Foreseeing from small pieces where a 2-RDM bound needs help: one N–O π bond and two lone pairs of peroxynitrous acid

Peroxynitrous acid (HNO₃, SMILES OON=O, with its heavy atoms numbered from the left). It lies in the xy plane. Bond lengths in Å: N–O4 1.18. We keep 6 electrons in 6 localized RHF/6-31G orbitals, and freeze the other 26. Filled in the mean field: 1 = s(O4), 2 = πz(N–O4), 3 = p(O4). Empty: 4 = πz*(N–O4), 5 = outer p(O4), 6 = outer sp(O4). Outer orbitals lie beyond the valence shells.

H = Σ h_pq E_pq + ½ Σ (pq|rs)(E_pq E_rs − δ_qr E_ps), where E_pq = a_p†a_q + b_p†b_q, and a and b annihilate up and down electrons. Our bounds are for this finite model, defined by these rounded integrals, with h_pq = h_qp, (pq|rs) = (qp|rs) = (rs|pq) and all others zero. Repulsion integrals under 8 were replaced by their mean field. All energies are in millihartree.
h11 = −4322, h22 = −3498, h33 = −3850, h44 = −2654, h55 = −2126, h66 = −2131, h15 = 126, h16 = 727, h24 = 703, h35 = 774, h36 = −116, h56 = −28
(11|11) = 871, (11|22) = 599, (11|33) = 736, (11|44) = 481, (11|55) = 607, (11|66) = 702, (22|22) = 596, (22|33) = 589, (22|44) = 541, (22|55) = 497, (22|66) = 505, (33|33) = 768, (33|44) = 487, (33|55) = 625, (33|66) = 607, (44|44) = 587, (44|55) = 420, (44|66) = 414, (55|55) = 561, (55|66) = 524, (66|66) = 619
(12|12) = 79, (13|13) = 125, (14|14) = 52, (15|15) = 37, (16|16) = 141, (23|23) = 26, (24|24) = 170, (25|25) = 11, (26|26) = 23, (34|34) = 14, (35|35) = 139, (36|36) = 38, (46|46) = 14, (56|56) = 71
(11|15) = −35, (11|16) = −212, (11|24) = −200, (11|35) = −183, (11|36) = 25, (11|56) = 17, (22|15) = −19, (22|16) = −109, (22|24) = −73, (22|35) = −123, (22|36) = 18, (33|15) = −27, (33|16) = −161, (33|24) = −155, (33|35) = −194, (33|36) = 29, (44|15) = −13, (44|16) = −78, (44|24) = 40, (44|35) = −89, (44|36) = 15, (55|13) = 27, (55|15) = −23, (55|16) = −112, (55|24) = −117, (55|35) = −131, (55|36) = 19, (55|56) = 21, (66|13) = −25, (66|15) = −21, (66|16) = −141, (66|24) = −147, (66|35) = −122, (66|36) = 16, (66|56) = −10
(12|14) = −63, (12|26) = −8, (12|46) = 14, (13|15) = −33, (13|36) = −18, (13|56) = 80, (14|26) = 9, (14|46) = −11, (15|16) = 18, (15|24) = 12, (15|35) = 23, (15|36) = 29, (15|56) = −10, (16|24) = 72, (16|35) = 106, (16|36) = −20, (23|34) = −17, (24|35) = 70, (24|36) = −10, (26|46) = −16, (35|36) = −15

We want to raise a lower bound on the energy E of the lowest singlet. In a large molecule, trying every condition would be too slow. Can small pieces of it, as in the method of increments, tell us which to add? The variational 2-RDM (two-electron reduced density matrix) lower bound, or bootstrap, is a semidefinite program. Its unknowns are the one- and two-body moments (expectation values), and it minimizes ⟨H⟩ under conditions that the true state meets. The moments that it finds, the minimizer, need not be those of any state. They can be taken real, and averaged over spin rotations and the changes of orbitals' signs that leave H unchanged. We start with the sum rules ⟨N⟩ = 6, ⟨E_pq N⟩ = 6⟨E_pq⟩ and ⟨S²⟩ = 0, and with ⟨O†O⟩ ≥ 0 for every O that removes two electrons (the P condition), adds two (Q) or moves one (G). At each step we try several further conditions, and keep the cheapest that gains at least two thirds as much as the best.

For orbital 1, say, α1 = a1†a1, β1 = b1†b1, α1′ = 1 − α1, n1 = E11, m1 = 2 − n1, S1 is its spin, and z1 and s1 project on zero and single occupation. A configuration lists the number of electrons in each orbital. The upper bound comes from a truncated configuration-interaction (CI) trial state, here multireference CISD (up to two electrons moved from 222000 or 202200), at −13937.612. Its main configurations, with their weights rounded down, are 222000 95.4%, 202200 3.1%, 212100 0.27%, 121011 0.26%, 211110 0.24%, 220020 0.22%. We build several such states with the help of full CI, which is affordable here, and pick one with a small error. Full CI also guides the search, by showing how much is left to gain. Numbers are computed in floating point unless they are called proved. Proved bounds are rounded outwards. Unproved energies and gains can be off by 1 in their last digit, as we round them so that they add up. Working uses the printed numbers, an expectation value given without working uses the unrounded moments, and a 0 may be a small number rounded.

We group each empty orbital with the filled one with which it has the largest exchange integral (pq|pq), which gives {1,6}, {2,4} and {3,5}. A piece is a few of these groups, with the other orbitals frozen at their mean-field occupations. P, Q and G are exact for two electrons or two holes, so the error starts with pairs of groups. We compare them with the lowest singlet of each such piece that has two to four empty orbitals.
piece | filled orbitals | largest integral that excites both | gap
{1,2,4,6} | s(O4) and πz(N–O4) | (16|24) = 72 | 0.804
{1,3,5,6} | s(O4) and p(O4) | (16|35) = 106 | 0.370
{2,3,4,5} | πz(N–O4) and p(O4) | (24|35) = 70 | 0.524
If these errors simply added, the whole bound's would be 1.698.

Step 1. P, Q and G give −13940.637, which leaves a gap of 3.025. We show a few of the moments, rounded, in units of 10⁻⁴. We mostly pick ones that differ a lot from the trial state's, or that a test below depends on.
moment | meaning | trial state | minimizer
z1 | s(O4) empty | 19 | 33
n4n6 | electrons in πz*(N–O4) times electrons in outer sp(O4) | 22 | 77
S1·S3 | spin correlation of s(O4) and p(O4) | −12 | −10
S1·S5 | spin correlation of s(O4) and outer p(O4) | 6 | 10
S4·S5 | spin correlation of πz*(N–O4) and outer p(O4) | 0 | 12
E51E63 | electrons from s(O4) to outer p(O4) and from p(O4) to outer sp(O4) | 143 | 51
E52E43 | electrons from πz(N–O4) to outer p(O4) and from p(O4) to πz*(N–O4) | 478 | 757
Against the trial state, the minimizer changes the terms of H that move no electrons by +4.65. Among the others, it saves most on moving two electrons from s(O4) and p(O4) to outer p(O4) and outer sp(O4) (−2.04), then two electrons from πz(N–O4) and p(O4) to πz*(N–O4) and outer p(O4) (−1.37), then a pair from s(O4) to outer sp(O4) (−1.16).
With K = n4 + n5 + n6 electrons excited, ⟨K(K − 1)⟩/⟨K⟩ would be 1 for double excitations alone. It is 1.00 in the trial state and 1.28 in the minimizer, whose excitations come in larger bunches.

To find the numbered tests, we scan thousands of simple inequalities at the minimizer, and pick a few that it breaks, favouring short ones with a large estimated gain.

(1) The spin of s(O4) can't pair fully with p(O4) and outer sp(O4) at once. They have spin j ≤ 1, and its product with a spin ½ is at least −(j + 1)/2. So S1·(S3 + S6) ≥ −s1.
⟨s1 + S1·S3 + S1·S6⟩ = 28 + (−10) + (−23) = −5, which is impossible. The trial state gives 6.5.

(2) The spin of outer p(O4) can couple to s(O4) only while that holds one electron, and S1·S5 is −¾ in a singlet and ¼ in a triplet. So S1·S5 ≤ ¼ s1.
⟨¼ s1 − S1·S5⟩ = ¼(28) − 10 = −3, which is impossible. The trial state gives 5.6.

Erdahl's T1 condition is ⟨O†O + OO†⟩ ≥ 0 for any sum O of products of three annihilators. The three-body terms cancel. T2 is like T1, but for products of a creator followed by two annihilators. Braces limit O to some orbitals. Doublet or quartet limits O to that spin. We can ask that a few orbitals have a positive reduced density matrix, with only the electron numbers and spins that the other orbitals can complete. Its higher moments are new unknowns, shared with any other condition on those orbitals.
A condition's cost is its number of Lagrange multipliers: one for an equation or inequality, and r(r + 1)/2 for each spin block with r rows, which makes 2034 for P, Q and G. Its gain is the rise in the bound when we add it and solve again. Its gain in its piece is defined in the same way, for the piece made of its own orbitals, with the conditions kept so far that lie there.
condition | cost | gain in its piece | gain
T1 on {1,3,5,6} | 220 | 0.302 | 0.212
T1 on {2,3,4,5} | 220 | 0.337 | 0.262
quartet T2 on {1,2,4,6} | 300 | 0.744 | 0.730
quartet T2 on {1,3,5,6} | 300 | 0.302 | 0.563
density matrix of {1,2,4,6} | 860 | 0.804 | 1.286
density matrix of {2,3,4,5} | 860 | 0.524 | 0.503
We keep the density matrix of {1,2,4,6}, and the gap falls to 1.739.

Step 2. The unit is now 10⁻⁵.
moment | meaning | trial state | minimizer
m3n5 | holes in p(O4) times electrons in outer p(O4) | 1509 | 1727
S3·S4 | spin correlation of p(O4) and πz*(N–O4) | 3 | −63
S4·S5 | spin correlation of πz*(N–O4) and outer p(O4) | −3 | 52
E32² | a pair from πz(N–O4) to p(O4) | 335 | 608
E51E63 | electrons from s(O4) to outer p(O4) and from p(O4) to outer sp(O4) | 1427 | 606

The negative eigenvalues of the whole T1 matrix, over spin orbitals, add up to −2389 in those units, with most weight on products of the orbitals 235 (8%), 345 (6%), 234 (6%) and 125 (5%). Those of T2 add up to −9726, led by 4†24 (4%), 2†24 (4%), 4†35 (3%) and 5†24 (3%).

(3) This tests the amplitude for moving a pair from πz(N–O4) to p(O4) with the T1 operators u = a3b3a5, v = b1a3a6 and w = a2b2a5, writing (u,v) for ⟨u†v + vu†⟩.
(u,u) = ⟨α3β3α5 + α3′β3′α5′⟩ = ⟨α5 + α3′β3′ − α3′α5 − β3′α5⟩ = 583 + 291 − 558 − 306 = 10
(v,v) = ⟨β1α3α6 + β1′α3′α6′⟩ = ⟨α6 + β1′α3′ − β1′α6 − α3′α6⟩ = 425 + 176 − 192 − 106 = 303
(w,w) = ⟨α2β2α5 + α2′β2′α5′⟩ = ⟨α5 + α2′β2′ − α2′α5 − β2′α5⟩ = 583 + 3209 − 167 − 133 = 3492
(u,v) = ⟨−a6†b1†b3a5⟩ = 84
(u,w) = ⟨a3†b3†b2a2⟩ = 304
(v,w) = 0
For O = 13u − 3v − w, (O,O) = 169(10) + 9(303) + 3492 − 78(84) − 26(304) + 6(0) = −6547, which is impossible. The trial state gives 3834.

T2′ extends T2 by letting each of its two squares add its own single annihilators, on any of the same orbitals, to O.
condition | cost | gain in its piece | gain
T1 on {1,2,4,6} | 220 | 0.000 | 0.000
quartet T2 on {1,2,4,6} | 300 | 0.000 | 0.000
quartet T2 on {1,3,5,6} | 300 | 0.302 | 0.247
quartet T2 on {2,3,4,5} | 300 | 0.337 | 0.050
T2′ on {1,2,4,6} | 2928 | 0.000 | 0.000
T2′ on {1,3,5,6} | 2928 | 0.369 | 0.460
T2′ on {2,3,4,5} | 2928 | 0.523 | 0.082
The last addition has cut the gain of quartet T2 on {1,2,4,6} from 0.730 to 0.000. We keep T2′ on {1,3,5,6}, and the gap falls to 1.279.

Step 3. The unit is now 10⁻⁴.
moment | meaning | trial state | minimizer
m3n4 | holes in p(O4) times electrons in πz*(N–O4) | 36 | 61
n4n5 | electrons in πz*(N–O4) times electrons in outer p(O4) | 33 | 53
S3·S4 | spin correlation of p(O4) and πz*(N–O4) | 0 | −5
E52E43 | electrons from πz(N–O4) to outer p(O4) and from p(O4) to πz*(N–O4) | 478 | 659
E61E42 | electrons from s(O4) to outer sp(O4) and from πz(N–O4) to πz*(N–O4) | −771 | −820

condition | cost | gain in its piece | gain
T1 on {1,2,4,6} | 220 | 0.000 | 0.000
quartet T2 on {1,3,5,6} | 300 | 0.000 | 0.000
density matrix of {1,3,5,6} | 860 | 0.001 | 0.271
density matrix of {2,3,4,5} | 860 | 0.524 | 0.119
T2′ on {1,2,4,6} | 2928 | 0.000 | 0.000
T2′ on {2,3,4,5} | 2928 | 0.523 | 0.036
We keep the density matrix of {1,3,5,6}, and the gap falls to 1.008.

Step 4.
moment | meaning | trial state | minimizer
m3 | holes in p(O4) | 108 | 117
n5 | electrons in outer p(O4) | 106 | 115
m3n5 | holes in p(O4) times electrons in outer p(O4) | 151 | 163
E42E53 | electrons from πz(N–O4) to πz*(N–O4) and from p(O4) to outer p(O4) | −979 | −1060
E61E53 | electrons from s(O4) to outer sp(O4) and from p(O4) to outer p(O4) | −969 | −1003
Against the trial state, the minimizer changes the terms of H that move no electrons by +2.36. Among the others, it saves most on moving two electrons from πz(N–O4) and p(O4) to πz*(N–O4) and outer p(O4) (−1.13), then two electrons from s(O4) and p(O4) to outer p(O4) and outer sp(O4) (−0.63), then two electrons from s(O4) and πz(N–O4) to πz*(N–O4) and outer sp(O4) (−0.53).

The negative eigenvalues of T1 add up to −49, led by 235 (12%), 345 (11%), 245 (10%) and 224 (6%). Those of T2 add up to −256, led by 4†24 (11%), 2†24 (11%), 3†24 (5%) and 2†35 (4%).

condition | cost | gain in its piece | gain
T1 on {1,2,4,6} | 220 | 0.000 | 0.000
quartet T2 on {2,3,4,5} | 300 | 0.337 | 0.024
density matrix of {2,3,4,5} | 860 | 0.524 | 0.124
T2′ on {1,2,4,6} | 2928 | 0.000 | 0.000
We keep the density matrix of {2,3,4,5}, and the gap falls to 0.884.

In one more step we solve with 5 conditions, but find none that narrows the gap, so we stop.

At two of the four steps, a condition with the largest gain in its piece also gained most in the whole. These four additions cost 5508. Leaving out each addition in turn would lose 0.812, 0.000, 0.276 and 0.124. So T2′ on {1,3,5,6} could now be dropped. For comparison, P, Q and G would leave 1.222 with all of T1 at a cost of 2695, or 0.498 with all of T2′ at a cost of 30201.

For the conditions that we kept, the Lagrange multipliers write H as a constant plus terms with nonnegative expectation values (a sum-of-squares certificate, too long to print). Rounding them and the trial state, checking in exact arithmetic and rounding the result outwards proves −13938.497 ≤ E ≤ −13937.612.
Evaluating the certificate in the trial state shows where the remaining gap is, rounded so as to add up: 0.031 in P, 0.022 in Q, 0.622 in G, 0.084 in the density matrix of {1,2,4,6}, 0.014 in the density matrix of {1,3,5,6} and 0.111 in the density matrix of {2,3,4,5}. The other condition has under 0.001. Full CI gives −13938.033, so 0.421 of the gap is the trial state's own error.